H₆⁵⁺ as an even chain of six, lowest π state: a lower bound from the local energy of a combination of Slater functions

An electron moves around these fixed nuclei, with positions (x, y, z) in bohr:
  1: charge 1 at (0, 0, −9)
  2: charge 1 at (0, 0, −5.4)
  3: charge 1 at (0, 0, −1.8)
  4: charge 1 at (0, 0, 1.8)
  5: charge 1 at (0, 0, 5.4)
  6: charge 1 at (0, 0, 9)
E is the lowest level that is odd in x. In atomic units, without the constant repulsion between the nuclei, H = −∇²/2 + V, where V is the sum over the nuclei of −(charge)/(distance from the nucleus). The lowest such state is χ = x times a positive function, as it has no nodes beyond those that its symmetry forces. Since ∇²χ = 0, ∇²(χf) = χΔf, where Δf = ∇²f + 2∇χ·∇f/χ.
A variational calculation with many Gaussians gives E ≈ −0.9449 (computed). The task is to prove a lower bound without a basis set.

Terms that are alike share a coefficient, and are written as sums:
  Σ is over all the nuclei
  Σ_B is over nuclei 2 and 5
  Σ_C is over nuclei 3 and 4
  Σ_K is over the pairs (1, 2) and (6, 5), 3.6 apart
  Σ_L is over the pairs (2, 3) and (5, 4), 3.6 apart
  Σ_M is over the pair (3, 4), 3.6 apart
Inside a sum, a is the electron's distance from the first nucleus and b from the second. So |∇a| = 1 and Δa = 4/a, and c = ∇a·∇b is the cosine of the angle between the directions to the two nuclei. Also r² = x² + y² + z².

For a positive function P, which may have cusps but no kink across a surface, the local energy of φ = χP is
  W = Hφ/φ = V − ΔP/(2P).
For any state ψ of this symmetry, integration by parts gives ⟨ψ|H − W|ψ⟩ = ∫|∇ψ − ψ∇φ/φ|²/2 ≥ 0, so E ≥ inf W (Barta's inequality). If P is a linear combination of fixed functions, W ≥ a given bound is one linear constraint on the coefficients for each point, so the best bound comes from linear programs, and needs no integrals. Only a few constraints are active. Adding a multiple of f to P changes W at the rate ((V − W)f − Δf/2)/P. The sum of these rates, weighted by the active constraints' Lagrange multipliers, is the rate at which the best bound starts to change, so it gives the coefficient's sign. The exception is an f that outgrows P far away, as a negative coefficient would then make P negative. Limits are for ε → 0⁺. Where W diverges, the constraint is that its leading coefficient is not negative, and the rates are those of that coefficient. The rates use the printed coefficients. Multipliers and optimized values are only computed. The multipliers add up to 1, apart from those where W diverges, and negligible ones are left out. “Proved” means that P > 0 and W ≥ the bound were verified for all configurations by interval arithmetic on boxes, with 1/r as a coordinate far away, and with each pole bounded through its coefficient. Proved bounds are rounded down, and the gaps and their percentages come from the bounds and E as printed.

Far away, W tends to −k²/2 if P falls off as exp(−kr), so the bound can only approach E if k ≤ √(−2E) ≈ 1.37. Start with equal orbitals on all the nuclei, P = Σ(exp(−1.2a)). At a nucleus, W has a pole with coefficient 2.4/P minus the charge. For one nucleus of each kind:
  nucleus 1: P ≈ 1.013, coefficient 1.369
  nucleus 2: P ≈ 1.027, coefficient 1.337
  nucleus 3: P ≈ 1.027, coefficient 1.337
No pole is negative, and E ≥ −1.16 is proved, which leaves a gap of 0.22 to the computed E. W is lowest at (2.7, 0, 0), 3.2 from nuclei 3 and 4, which is constraint (1).

Each new term comes from a scan of simple ones, with exponents and constants sized from the variational calculation. Every candidate in turn is added, with all the coefficients roughly optimized, and is set aside if that fails or makes them very large. One of the rest is picked by how close its bound comes to the computed E, with a penalty for a long formula. The other candidates shown are sampled afterwards, favouring those that gain, but leaving out any that beat it or nearly tie. Pairs of the candidates shown are tried too, though some may be skipped. A pair is kept only if it looks clearly better than those tried that include the term picked and have no tiny coefficient. The search also tries dropping a term that it added earlier. These tries are reported only when they are adopted.

Round 1. About 90 candidates are tried for a term βf, including these:
  f = Σ_L((a − b) exp(−1.2a)), Δf = Σ_L((4/a − 4/b − 7.2 + 4.8b/a + 1.44a − 1.44b + 2.4c) exp(−1.2a)).
  f = Σ_B(a exp(−2a)), Δf = Σ_B((4/a − 12 + 4a) exp(−2a)).
  f = Σ_C(exp(−1.2a)/(3 + a)), Δf = Σ_C((−4.8/(a(3 + a)) + 1.44/(3 + a) − 4/(a(3 + a)²) + 2.4/(3 + a)² + 2/(3 + a)³) exp(−1.2a)).
  f = Σ_C(a exp(−1.2a)), Δf = Σ_C((4/a − 7.2 + 1.44a) exp(−1.2a)). It outgrows P far away, so β ≥ 0.
With all the coefficients optimized again:
  f | rate at (1) | best β | bound
  Σ_L((a − b) exp(−1.2a)) | −0.016 | no gain (meaning under about 1% of what is left to gain)
  Σ_B(a exp(−2a)) | −0.0017 | no gain
  Σ_C(exp(−1.2a)/(3 + a)) | −0.017 | −2.0 | −1.107
  Σ_C(a exp(−1.2a)) | 0.60 | 0.67 | −1.069
Keep Σ_C(a exp(−1.2a)), so that P = Σ(exp(−1.2a)) + β Σ_C(a exp(−1.2a)).
With β = 0.6, E ≥ −1.071 is proved, which leaves a gap of 0.13.
At the optimum, the active constraints are:
  (1) (0, 0, 0), 1.8 from nuclei 3 and 4: multiplier 1
  (2) (ε, 0, 1.8), on nucleus 4: the coefficient of 1/ε in W, multiplier 0.012

Round 2. About 90 candidates are tried for a term γf, including these:
  f = Σ_L((a + b)² exp(−0.6a − 0.6b)), Δf = Σ_L((8(a + b)/a − 2.4(a + b)²/a + 8(a + b)/b − 2.4(a + b)²/b + 4(1 + c) − 4.8(1 + c)(a + b) + 0.72(1 + c)(a + b)²) exp(−0.6a − 0.6b)). It outgrows P far away, so γ ≥ 0.
  f = Σ_M(ab exp(−0.6a − 0.6b)), Δf = Σ_M((4a/b + 4b/a − 1.2a(3 + c) − 1.2b(3 + c) + 2c + 0.72ab(1 + c)) exp(−0.6a − 0.6b)). It outgrows P far away, so γ ≥ 0.
  f = z² exp(−2√(10 + r²)), Δf = (2 + 4r²z²/(10 + r²) + 2r²z²/((10 + r²)√(10 + r²)) − 18z²/√(10 + r²)) exp(−2√(10 + r²)).
  f = Σ_M(exp(−0.96a − 0.24b) + exp(−0.24a − 0.96b)), Δf = Σ_M((−3.84/a − 0.96/b + 0.0576(17 + 8c)) exp(−0.96a − 0.24b) + (−0.96/a − 3.84/b + 0.0576(17 + 8c)) exp(−0.24a − 0.96b)).
With all the coefficients optimized again:
  f | rates at (1), (2) | weighted sum | best γ | bound
  Σ_L((a + b)² exp(−0.6a − 0.6b)) | −0.82, −1.7 | −0.84 | no gain
  Σ_M(ab exp(−0.6a − 0.6b)) | −0.17, −0.79 | −0.18 | no gain
  z² exp(−2√(10 + r²)) | −0.0037, −0.0024 | −0.0037 | −88 | −1.053
  Σ_M(exp(−0.96a − 0.24b) + exp(−0.24a − 0.96b)) | 0.21, 0.29 | 0.21 | 0.024 | −1.067
Keep z² exp(−2√(10 + r²)), so that P = Σ(exp(−1.2a)) + β Σ_C(a exp(−1.2a)) + γz² exp(−2√(10 + r²)).
With γ = −80 and β = 0.7, E ≥ −1.057 is proved, which leaves a gap of 0.11.
At the optimum, the active constraints are:
  (1) (1.4, 0, 3.7), 2.2 from nucleus 5: multiplier 0.97
  (2) (2.2, 0, 1.8), 2.2 from nucleus 4: multiplier 0.03
  (3) (ε, 0, 1.8), on nucleus 4: the coefficient of 1/ε in W, multiplier 0.018

Round 3. About 90 candidates are tried for a term δf, including these:
  f = Σ_K(exp(−0.24a − 0.96b)), Δf = Σ_K((−0.96/a − 3.84/b + 0.0576(17 + 8c)) exp(−0.24a − 0.96b)).
  f = Σ_L((a² − b²) exp(−2a)), Δf = Σ_L((−16a + 8b²/a + 4a² − 4b² + 8bc) exp(−2a)).
  f = Σ_K(a exp(−1.2b)), Δf = Σ_K((4/a − 4.8a/b + 1.44a − 2.4c) exp(−1.2b)).
  f = exp(−1.2√(10 + r²)), Δf = (1.44r²/(10 + r²) + 1.2r²/((10 + r²)√(10 + r²)) − 6/√(10 + r²)) exp(−1.2√(10 + r²)).
With all the coefficients optimized again:
  f | rates at (1), (2), (3) | weighted sum | best δ | bound
  Σ_K(exp(−0.24a − 0.96b)) | −0.018, −0.0079, −0.0073 | −0.018 | −0.17 | −1.050
  Σ_L((a² − b²) exp(−2a)) | 0.74, −0.0060, −0.012 | 0.72 | 0.035 | −1.035
  Σ_K(a exp(−1.2b)) | 0.28, −0.084, −0.13 | 0.27 | 0.078 | −1.040
  exp(−1.2√(10 + r²)) | −0.0034, 0.0033, −0.016 | −0.0035 | −5.9 | −1.037
Keep Σ_L((a² − b²) exp(−2a)), so that P = Σ(exp(−1.2a)) + β Σ_C(a exp(−1.2a)) + γz² exp(−2√(10 + r²)) + δ Σ_L((a² − b²) exp(−2a)).
With δ = 0.034, γ = −70 and β = 0.74, E ≥ −1.036 is proved, which leaves a gap of 0.091.

So far, P = Σ(exp(−1.2a)) + 0.74 Σ_C(a exp(−1.2a)) − 70z² exp(−2√(10 + r²)) + 0.034 Σ_L((a² − b²) exp(−2a))
gives E ≥ −1.036. The gap is 9.6% of the binding energy, −E.

The search went further, and tried other values of k. Those steps are left out, as each gained little or was not proved, but they did lead to a better bound. The best one proved is E ≥ −1.025, which leaves a gap of 0.080, and comes from
  P = Σ(exp(−1.2a)) + 0.5 Σ_C(a exp(−1.2a)) − 60z² exp(−2√(10 + r²)) + 0.034 Σ_L((a² − b²) exp(−2a)) + 90z² exp(−1.2√(20 + r²))/(20 + r²).